Relaxation rate of a facilitated spin chain with a softened constraint

In equilibrium the sites of an infinite chain independently hold 0 or 1, with probabilities 1/2 and 1/2. Site i is redrawn at rate 1 if at least one of the sets {i − 2}, {i + 2} and {i − 1, i + 1} holds only 1's, and at rate 1/10 otherwise. Bound the generator's gap Δ.

All bounds are rounded outwards (lower ones down, upper ones up). The percentage width comes from the printed bounds, as does the percentage after “at least”, which is rounded down.

Minus the generator is H = Σhᵢ, where hᵢ = g(1 − average over site i), and the rate g depends on the context, which is written with a dot for that site. Comparison with independent sites gives Δ ≥ 1/10.

On 2 free sites (in parentheses) between fixed ones, the nonzero blocks of H are
00(00,01,10,11)00: [[2,−1,−1,0], [−1,2,0,−1], [−1,0,2,−1], [0,−1,−1,2]]/20, eigenvalues 0, 1/10 (×2), 1/5
00(00,01,10,11)01 (and 1 more with this spectrum): [[11,−10,−1,0], [−10,11,0,−1], [−1,0,11,−10], [0,−1,−10,11]]/20, eigenvalues 0, 1/10, 1, 11/10
00(00,01,10,11)10 (and 3 more with this spectrum): [[11,−1,−10,0], [−1,11,0,−10], [−10,0,20,−10], [0,−10,−10,20]]/20, characteristic polynomial x(x − 1)(20x² − 42x + 13), eigenvalues 0, (21 − √181)/20, 1, (21 + √181)/20
00(00,01,10,11)11 (and 8 more with this spectrum): [[2,−1,−1,0], [−1,2,0,−1], [−1,0,2,−1], [0,−1,−1,2]]/2, eigenvalues 0, 1 (×2), 2

On 3 free sites, the slowest blocks of H are
00(000,001,010,011,100,101,110,111)00: [[3,−1,−1,0,−1,0,0,0], [−1,12,0,−1,0,−10,0,0], [−1,0,3,−1,0,0,−1,0], [0,−1,−1,12,0,0,0,−10], [−1,0,0,0,12,−10,−1,0], [0,−10,0,0,−10,30,0,−10], [0,0,−1,0,−1,0,12,−10], [0,0,0,−10,0,−10,−10,30]]/20, characteristic polynomial x(20x − 11)(20x − 13)(20x² − 33x + 4)(40x³ − 114x² + 53x − 6), eigenvalues 0, (33 − √769)/40, 0.175, 0.372, 11/20, …
00(000,001,010,011,100,101,110,111)01 (and 1 more with this spectrum): [[12,−10,−1,0,−1,0,0,0], [−10,21,0,−1,0,−10,0,0], [−1,0,12,−10,0,0,−1,0], [0,−1,−10,21,0,0,0,−10], [−1,0,0,0,12,−10,−1,0], [0,−10,0,0,−10,30,0,−10], [0,0,−1,0,−1,0,12,−10], [0,0,0,−10,0,−10,−10,30]]/20, characteristic polynomial x(x − 1)(20x² − 42x + 13)(4000x⁴ − 17600x³ + 23600x² − 10948x + 1461), eigenvalues 0, 0.226, (21 − √181)/20, 0.540, 1, …

Upper bounds. A test function Σₓe^(ikx)uₓ gives Δ ≤ f/S, its Dirichlet form over its variance, per site. Below, [w] is 1 where the string w occurs and 0 elsewhere. For u = [00000] at k = 0, f sums probability × rate × |change|² over one direction of each move that contributes: 0000(1→0)0000 1/512 × 1/20 × 25; 0000(1→0)0001 1/512 × 1/20 × 16; 0000(1→0)001 1/256 × 1/20 × 9; 0000(1→0)01 1/128 × 1/2 × 4; 0000(1→0)10 1/128 × 1/20 × 1; 0000(1→0)11 1/128 × 1/2 × 1; 1000(1→0)0000 1/512 × 1/20 × 16; 1000(1→0)0001 1/512 × 1/20 × 9; 1000(1→0)001 1/256 × 1/20 × 4; 1000(1→0)01 1/128 × 1/2 × 1; 100(1→0)0000 1/256 × 1/20 × 9; 100(1→0)0001 1/256 × 1/20 × 4; 100(1→0)001 1/128 × 1/20 × 1; 10(1→0)0000 1/128 × 1/2 × 4; 10(1→0)0001 1/128 × 1/2 × 1; 01(1→0)0000 1/128 × 1/20 × 1; 11(1→0)0000 1/128 × 1/2 × 1. S is the Fourier sum of the covariances at all distances. The best few distinct bounds from each length of string, with k the best multiple of π/2 or π/3 for each u:
u | mean | covariance at distance 0, 1, … | k | S | f | Δ ≤
[0] | 1/2 | 1/4 | 0 | 1/4 | 133/640 | 133/160
[00] | 1/4 | 3/16, 1/16 | 0 | 5/16 | 93/320 | 93/100
[01] | 1/4 | 3/16, −1/16 | π | 5/16 | 39/128 | 39/40
[000] | 1/8 | 7/64, 3/64, 1/64 | 0 | 15/64 | 121/640 | 121/150
[010] | 1/8 | 7/64, −1/64, 1/64 | π | 11/64 | 113/640 | 113/110
[0000] | 1/16 | 15/256, 7/256, 3/256, 1/256 | 0 | 37/256 | 141/1280 | 141/185
[00000] | 1/32 | 31/1024, 15/1024, 7/1024, 3/1024, … | 0 | 83/1024 | 61/1024 | 61/83
[000000] | 1/64 | 63/4096, 31/4096, 15/4096, 7/4096, … | 0 | 177/4096 | 657/20480 | 219/295
Optimizing u on 2, 3, 7, 9 sites (2, 4, 64, 256 parameters, 0.8 s) gives Δ ≤ 0.819, 0.609, 0.474, 0.467 at k = 0.

Lower bounds. Let εₘ be the least nonzero level of m consecutive terms with the worst fixed boundary. Terms more than 2 apart commute, so their products are ≥ 0, and ‖h‖ ≤ 1. Squaring the block and adding its translates, as Knabe did, then gives Δ ≥ (mεₘ − 2²)/(m − 2), which no length below makes positive. More flexibly, a semidefinite program makes Σᵢⱼhᵢhⱼ/(m − |i − j|) − γΣhᵢ/m + Y⊗1 − 1⊗Y ≥ 0 on the block, where Y acts on the excited states of m − 1 terms, within each class of strings that they connect. Over all translates Y cancels and only distant products are missing, so H² ≥ γH and Δ ≥ γ.
m | largest matrix | εₘ ≥ | that boundary | unknowns in Y | γ | seconds
3 | 8 | 0.1317 | 00…00 | 96 | 0.116 | 0.1
4 | 16 | 0.1813 | 00…00 | 448 | 0.273 | 0.2
5 | 32 | 0.2127 | 00…00 | 1920 | 0.363 | 2
6 | 64 | 0.2429 | 00…00 | 7936 | 0.406 | 97
7 | 128 | 0.2663 | 00…00 | – | not run | 0.1
8 | 256 | 0.2851 | 00…00 | – | not run | 0.4

What mattered at m = 5. Each version of that inequality is limited by a worst block state (uncertified), whose products at distance 0, 1, … add up to about the best γ, in units of its energy. With Y = 0 it has 32, 1, 34, 1, 32% of its energy on successive terms (averaged over degenerate states), whereas Y forces equal shares.
version | % of its energy in the leading contexts | products by distance | γ
Y = 0 | 00·00: 16, 00·01: 12, 10·00: 12, 00·11: 12, the rest: 48 | 0.7310, −0.0321, −0.6329, 0.0072, 0.0189 | 0.0921
no products beyond distance 2 | 00·00: 48, 00·01: 13, 10·00: 13, 01·10: 10, the rest: 16 | 0.490, −0.095, −0.214 | 0.180
full | 00·00: 49, 00·01: 13, 10·00: 13, 01·10: 10, the rest: 15 | 0.495, −0.078, −0.211, 0.088, 0.069 | 0.363

So 0.406 ≤ Δ ≤ 0.467, a width of 13% of the upper bound. The level ε₈ ≤ 0.2852, with 18, 6, 17, 9, 9, 17, 6, 18% of its energy on successive terms, lies at least 29% below Δ: the ends put it inside the bulk gap.